Barta bounds for the 3dπ level of BeLi⁶⁺ at R = 2.5

An electron in ℝ³ has H = −½Δ − 4/r_A − 3/r_B in atomic units, with A and B fixed 2.5 apart. With ξ = (r_A+r_B)/2.5 and η = (r_B−r_A)/2.5, 3dπ is ρe^(iφ)f(ξ)g(η), in cylindrical ρ and φ, where f has no node and g has one node. We enclose its energy E without any integral.

Bounds are rounded outwards (lower ones down, upper ones up). Gaps come from the printed bounds.

For E = −(8/25)p², 2r_Ar_B(H−E) acts on fg as the sum of
X = −(ξ²−1)∂² − 4ξ∂ + p²(ξ²−1) − 17.5ξ and Y = −(1−η²)∂² + 4η∂ + p²(1−η²) − 2.5η.
X's lowest eigenvalue α and Y's second β grow with p and cancel at 3dπ, so α + β ≥ 0 at some p proves E ≥ −(8/25)p². Barta's inequality, applied between the nodes, keeps them within the ranges of Xf/f and Yg/g for trial functions with the right numbers of nodes. These ratios have poles unless Xf and Yg vanish at the nodes.

From below, take p = 2.84, t = (ξ−1)/(ξ+1) in [0,1), and f = (ξ+1)^(1.09) e^(−2.84ξ)h(t). Then Xf/f has the term (5.68×3.09 − 17.5)ξ ≥ 0.0512, and the rest is −8.3712 − 2.2781t − [t(1−t)²h″ + (2 − 11.18t − 2.18t²)h′]/h. Put h = exp(∫v dt) with v = 0.19. That makes the rest
−8.7512 − 0.19t + 0.4864t² − 0.0361t³,
whose turning and end values are −8.7512 at t = 0, −8.7700 at 0.20 and −8.4909 at 1. Adding the ξ term's 0.0512, α ≥ −8.719.
Put g = (η−0.32)exp(∫v dη) with v = ℓ + (η−0.32)(1.12 − 0.12η), where ℓ ≈ 0.7130 has the least degree that makes Yg vanish at 0.32. Then Yg/g = 8.0656 − 2.5η − 8.0656η² − (1−η²)(1.2842 + 0.5816η + 1.2568η² − 0.2780η³ + 0.0144η⁴) + 4η(0.3546 + 1.1584η − 0.12η²) − (−2.2163 − 1.6660η − 2.24η² + 0.24η³), the last bracket coming from differentiating the factor (η−0.32). That is
8.9978 + 0.0029η − 1.1646η² + 0.1396η³ + 1.2424η⁴ − 0.2780η⁵ + 0.0144η⁶,
whose turning and end values are 9.2255 at η = −1, 8.7201 at −0.66, 8.9978 at 0.001, 8.7301 at 0.71 and 8.9544 at 1. So β ≥ 8.720, α + β ≥ 0.001, and E ≥ −(8/25)(2.84)² ≥ −2.581. Here and below, coefficients are shown rounded, but each step and value uses the exact ones.

From above, take p = 2.8, and f = (ξ+1)^(1.12) e^(−2.8ξ)h(t). Then Xf/f has the term (5.6×3.12 − 17.5)ξ ≤ −0.028, and the rest is −8.512 − 2.3744t − [t(1−t)²h″ + (2 − 10.96t − 2.24t²)h′]/h. Put h = exp(∫v dt) with v = 0.18. That makes the rest
−8.872 − 0.434t + 0.468t² − 0.0324t³,
whose turning and end values are −8.8720 at t = 0, −8.9761 at 0.49 and −8.8704 at 1. Adding the ξ term's −0.028, α ≤ −8.898.
Put g = (η−0.29)exp(∫v dη) with v = ℓ + (η−0.29)(1.12), where ℓ ≈ 0.6333 has the least degree that makes Yg vanish at 0.29. Then Yg/g = 7.84 − 2.5η − 7.84η² − (1−η²)(1.2151 + 0.6909η + 1.2544η²) + 4η(0.3085 + 1.12η) − (−2.1273 − 1.2665η − 2.24η²)
= 8.7521 − 0.6906η − 1.1593η² + 0.6909η³ + 1.2544η⁴,
whose turning and end values are 8.8469 at η = −1, 8.7220 at −0.78, 8.8472 at −0.28, 8.2269 at 0.64 and 8.8476 at 1. So β ≤ 8.848, α + β ≤ −0.05, and E ≤ −(8/25)(2.8)² ≤ −2.508.

At p = 2.84, α's floor −8.719 becomes −10.60 without the coefficient 0.19. At p = 2.84, β's floor 8.720 becomes 8.19 with the node 0.32 at 0.27, 8.48 with the node 0.32 at 0.37, 3.31 without the coefficient 1.12 and 8.58 without the coefficient −0.12. Without (ξ+1)^(1.09), Xf/f would fall like −6.14ξ and give no bound.

Tuning p, the nodes and the polynomials in the two exponents, of the listed degrees in t and η, gives these bounds on E. It starts from a fit to the finite-difference results below. The slack is how far the floors lie under α and β at the true p.
degrees | lower | upper | gap/(−E) | slack under α, β | time
0, 1 | −4.30 | −2.03 | 89% | 2, 5 | 30 ms
0, 2 | −2.87 | −2.45 | 16% | 2, 0.2 | 40 ms
1, 3 | −2.576 | −2.519 | 2.2% | 0.004, 0.09 | 60 ms
1, 4 | −2.563 | −2.547 | 0.63% | 0.004, 0.02 | 80 ms
2, 5 | −2.5603 | −2.5576 | 0.11% | 0.0006, 0.009 | 70 ms
3, 7 | −2.55854 | −2.55839 | 0.0059% | 3×10⁻⁶, 0.0004 | 80 ms
4, 9 | −2.5584747 | −2.5584659 | 0.00034% | <10⁻⁶, 3×10⁻⁵ | 0.1 s

Finite differences, uncertified, give E ≈ −2.55847 and α = −β ≈ −8.778, with g vanishing at η ≈ 0.322.